A waveguide of width 3 with two bulges

x | 0 | 2 | 4 | 8 | 12 | 13 | 15 | 19 | 23 | 25 | 26 | 28
ceiling | 3 | 2 | 2 | 3 | 3 | 2 | 2 | 1 | 4 | 3 | 6 | 3
floor | 0 | 0 | 0 | 0 | 0 | 0 | 0 | 0 | 0 | 0 | 0 | 0

Two hard walls run straight between these heights, and level beyond them. Bound the eigenvalues λₙ of −∇² below the continuum.

Bounds are rounded outwards (lower ones down, upper ones up), and all levels with the potential V are rounded down. Gaps and percentages come from the printed numbers.

The continuum's edge is π²/9 = 1.096623. A cross-section of width w costs at least V = π²/w², so the lowest level of −f″ + Vf is a lower bound. Trial states f(x) times the local transverse ground state instead see W = V + (π²(a² + ab + b²)/3 + (a − b)²/4)/w², where a and b are the floor's and ceiling's slopes. So every level of −f″ + Wf is an upper bound (Born–Huang).

x | w | a, b | Ww²
0 to 2 | 3 to 2 | 0, −1/2 | 13π²/12 + 1/16 = 10.75
2 to 4 | 2 | 0, 0 | π² = 9.870
4 to 8 | 2 to 3 | 0, 1/4 | 49π²/48 + 1/64 = 10.09
8 to 12 | 3 | 0, 0 | π² = 9.870
12 to 13 | 3 to 2 | 0, −1 | 4π²/3 + 1/4 = 13.41
13 to 15 | 2 | 0, 0 | π² = 9.870
15 to 19 | 2 to 1 | 0, −1/4 | 49π²/48 + 1/64 = 10.09
19 to 23 | 1 to 4 | 0, 3/4 | 19π²/16 + 9/64 = 11.86
23 to 25 | 4 to 3 | 0, −1/2 | 13π²/12 + 1/16 = 10.75
25 to 26 | 3 to 6 | 0, 3 | 4π² + 9/4 = 41.73
26 to 28 | 6 to 3 | 0, −3/2 | 7π²/4 + 9/16 = 17.83

At the energy edge − κ², the solution that decays on the left starts with f′/f = κ. By Sturm, a level lies lower exactly if f has a node or ends with f′/f < −κ. In unit steps, integrate with each step's least V at κ = 0.71, and with its largest W at κ = 0. The integration carries unrounded values.

to x | w there | least V | f′/f | largest W | f′/f
1 | 5/2 | 1.097 | 0.710 | 1.721 | 0.520
2 | 2 | 1.579 | 0.949 | 2.689 | 1.180
3 | 2 | 2.467 | 1.338 | 2.467 | 1.172
4 | 2 | 2.467 | 1.367 | 2.467 | 1.171
5 | 9/4 | 1.950 | 1.183 | 2.523 | 1.192
6 | 5/2 | 1.579 | 1.017 | 1.993 | 0.980
7 | 11/4 | 1.305 | 0.874 | 1.615 | 0.774
8 | 3 | 1.097 | 0.746 | 1.334 | 0.579
9 | 3 | 1.097 | 0.719 | 1.097 | 0.367
10 | 3 | 1.097 | 0.712 | 1.097 | 0.268
11 | 3 | 1.097 | 0.711 | 1.097 | 0.212
12 | 3 | 1.097 | 0.710 | 1.097 | 0.175
13 | 2 | 1.097 | 0.710 | 3.352 | 1.388
14 | 2 | 2.467 | 1.314 | 2.467 | 1.190
15 | 2 | 2.467 | 1.366 | 2.467 | 1.173
16 | 7/4 | 2.467 | 1.369 | 3.295 | 1.465
17 | 3/2 | 3.223 | 1.611 | 4.485 | 1.830
18 | 5/4 | 4.386 | 1.940 | 6.458 | 2.310
19 | 1 | 6.317 | 2.388 | 10.091 | 2.997
20 | 7/4 | 3.223 | 1.646 | 11.861 | 3.280
21 | 5/2 | 1.579 | 1.063 | 3.873 | 1.706
22 | 13/4 | 0.934 | 0.701 | 1.898 | 0.993
23 | 4 | 0.617 | 0.428 | 1.123 | 0.514
24 | 7/2 | 0.617 | 0.317 | 0.878 | 0.178
25 | 3 | 0.806 | 0.398 | 1.195 | 0.233
26 | 6 | 0.274 | 0.028 | 4.636 | 1.815
27 | 9/2 | 0.274 | −0.318 | 0.881 | 0.535
28 | 3 | 0.487 | −0.638 | 1.982 | 0.865

The first ends above −0.71 with no node, so no level is below 0.5925. The second fails to show binding. These and finer steps give these levels, where with V only the first is a bound:

step | levels with V | with W
1 | 0.5987, 1.0185 | unbound
1/4 | 0.7024, 1.09395 | unbound
1/32 | 0.7420 | unbound

Cutting off a lead 1.5 widths down with a Robin wall of coefficient κ leaves a tail that costs at least its threshold minus κ². So λₙ is at least the smaller of that and the cut region's n-th level, which finite elements bound by Lehmann–Goerisch. The same functions, with tails that decay at the rate κ, give upper bounds. Binding is the edge minus the upper bound.

n | κ | lower | upper | binding/edge | gap/binding
1 | 0.4241 | 0.91653 | 0.91665 | 16.4% | 0.067%

Neumann cuts at x = 0 and 28 leave level 2 at or above 1.223, so exactly one level lies below the edge. Of the binding energy of λ₁, in steps of 1/32, V gives 197%, and W gives nothing.